Closed-walk bounds for the Γ-matrix Kitaev model on a four-coordinated trigonal net, K = (2, 2, 3)

Spins 3/2, each with five anticommuting Hermitian matrices Γ that square to 1, sit on an infinite four-coordinated trigonal net. Its 3D cell has six sites (A1 to A6), and A2(1,0,0) is A2 shifted by (1,0,0) cells. Each cell's twelve bonds form three symmetry classes:
class 1, K₁ = 2: A1–A2(1,0,0), A3–A6, A4–A5(−1,0,0) (making dimers)
class 2, K₂ = 2: A1–A2, A3–A6(−1,0,0), A4–A5 (making dimers)
class 3, K₃ = 3: A1–A4, A1–A6(0,−1,0), A2–A3, A2–A5(0,−1,1), A3–A4(0,0,1), A5–A6 (making hexagons)
A site uses a different Γ for each of its bonds in H = Σ K ΓᵢΓⱼ. Bound the ground-state energy per site, e, without assuming a flux sector.

Bounds are rounded outwards (lower ones down, upper ones up). Gaps come from the printed bounds.

Kitaev's mapping turns H into free Majorana fermions with conserved bond signs uᵢⱼ = −uⱼᵢ = ±1. For the best signs, e = −⟨|ε|⟩/2, averaged over the eigenvalues ε of Mᵢⱼ = iKuᵢⱼ. Row sums show |ε| ≤ 10. The moments μₙ = ⟨εⁿ⟩ count closed walks, and odd loops cancel against their reverses. Let w₁, w₂, w₃, w₄, w₅ be the mean product of iu around these loops, from −1 (π flux) to 1:
w₁: A1–A2–A3–A6–A5–A4, six hexagons a cell
w₂: A1–A2–A3–A6–A3(1,0,0)–A2(1,0,0), six hexagons a cell
w₃: A1–A4–A3(0,0,−1)–A2(0,0,−1)–A5(0,−1,0)–A6(0,−1,0), one hexagon a cell
w₄: A1–A2–A3–A4(0,0,1)–A5(0,0,1)–A4(1,0,1)–A3(1,0,0)–A2(1,0,0), six octagons a cell
w₅: A1–A2–A3–A6–A5–A4(1,0,0)–A1(1,0,0)–A2(1,0,0), six octagons a cell
With ΣK² = 26 at A1,
  μ₂ = 26
  μ₄ = 1158
  μ₆ = 60788 + 2592w₁ + 1728w₂ + 1458w₃
  μ₈ = 3467782 + 404352w₁ + 281088w₂ + 198288w₃ + 20736w₄ + 13824w₅
  μ₁₀ = 208179036 + 43947360w₁ + 31487040w₂ + 19544490w₃ + 4043520w₄ + 2782080w₅ + 4992480v
where −1 ≤ v ≤ 1 averages the 162 further loops a cell that 10 steps can trace.

Cauchy–Schwarz gives e ≥ −√μ₂/2 ≥ −2.5496. An even polynomial that touches t = |ε| from above at 4 and 8 uses more:
  180224 + 19200t² − 192t⁴ + t⁶ − 110592t = (t − 4)²(t − 8)²(176 + 24t + t²) ≥ 0.
Averaging gives 110592⟨|ε|⟩ ≤ 517876 + 2592w₁ + 1728w₂ + 1458w₃, which is at most 523654, at w₁ = 1, w₂ = 1 and w₃ = 1. So e ≥ −261827/110592 > −2.3676.

For a trial sector, take u = 1 along each bond as listed, but −1 on A2–A5(0,−1,1) and A3–A4(0,0,1), repeated in every cell. Then w₁ = 1, w₂ = 1, w₃ = 1, w₄ = 1 and w₅ = 1, and this sector has μ₄ = 1158 and μ₆ = 66566. Hölder's inequality gives e ≤ −√(μ₂³/μ₄)/2 ≤ −1.9479, and polynomials under |ε| of degree 8, 12 and 32 give −2.1858, −2.2695 and −2.3176. An uncertified band sum is −2.3214.

Any even polynomial above |ε| on [0, 10] bounds e from below once every loop is given its worst flux. A linear program picks one of each degree, and Sturm's theorem checks it. The last two columns describe the uncertified optimum, and like the gap they use the loop relations.
degree | loop types | e ≥ | with loop relations | relative gap to −2.3176 | touches at t | w₁, w₂, w₃, w₄
2 | 0 | −2.5496 | −2.5496 | 10% | 5.1 | –
4 | 0 | −2.4332 | −2.4332 | 5.0% | 4.4, 10.0 | –
6 | 3 | −2.3645 | −2.3645 | 2.0% | 3.6, 7.9 | 1, 1, 1
8 | 5 | −2.3519 | −2.3467 | 1.3% | 3.2, 7.2, 10.0 | 1, 1, 1, 1
10 | 26 | −2.3446 | −2.3356 | 0.78% | 2.9, 6.3, 9.0 | 1, 1, 1, 1
12 | 77 | −2.3446 | −2.3316 | 0.60% | 2.8, 5.8, 8.4, 10.0 | 1, 1, 1, 1
Loops of types 1 and 2 merge into one of type 5, whose sign is their product. That relation requires w₁ + w₂ − w₅ ≤ 1. Without the relations, the optimum at degree 8 has w₁ = 1, w₂ = 1 and w₅ = −1, which makes the left side 3.

The best lower bound is the table's entry for degree 12 with loop relations, from a separate polynomial that isn't printed. So −2.3316 ≤ e ≤ −2.3176. At degree 12 with the loop relations, w₁ ≤ 0.38 would force e ≥ −2.3174, so over 69% of those hexagons have zero flux; and w₂ ≤ 0.28 would force e ≥ −2.3174, so over 64% of those hexagons have zero flux; and w₃ ≤ 0.4 would force e ≥ −2.3175, so over 70% of those hexagons have zero flux. Only w₁, w₂ and w₃ were tested in this way.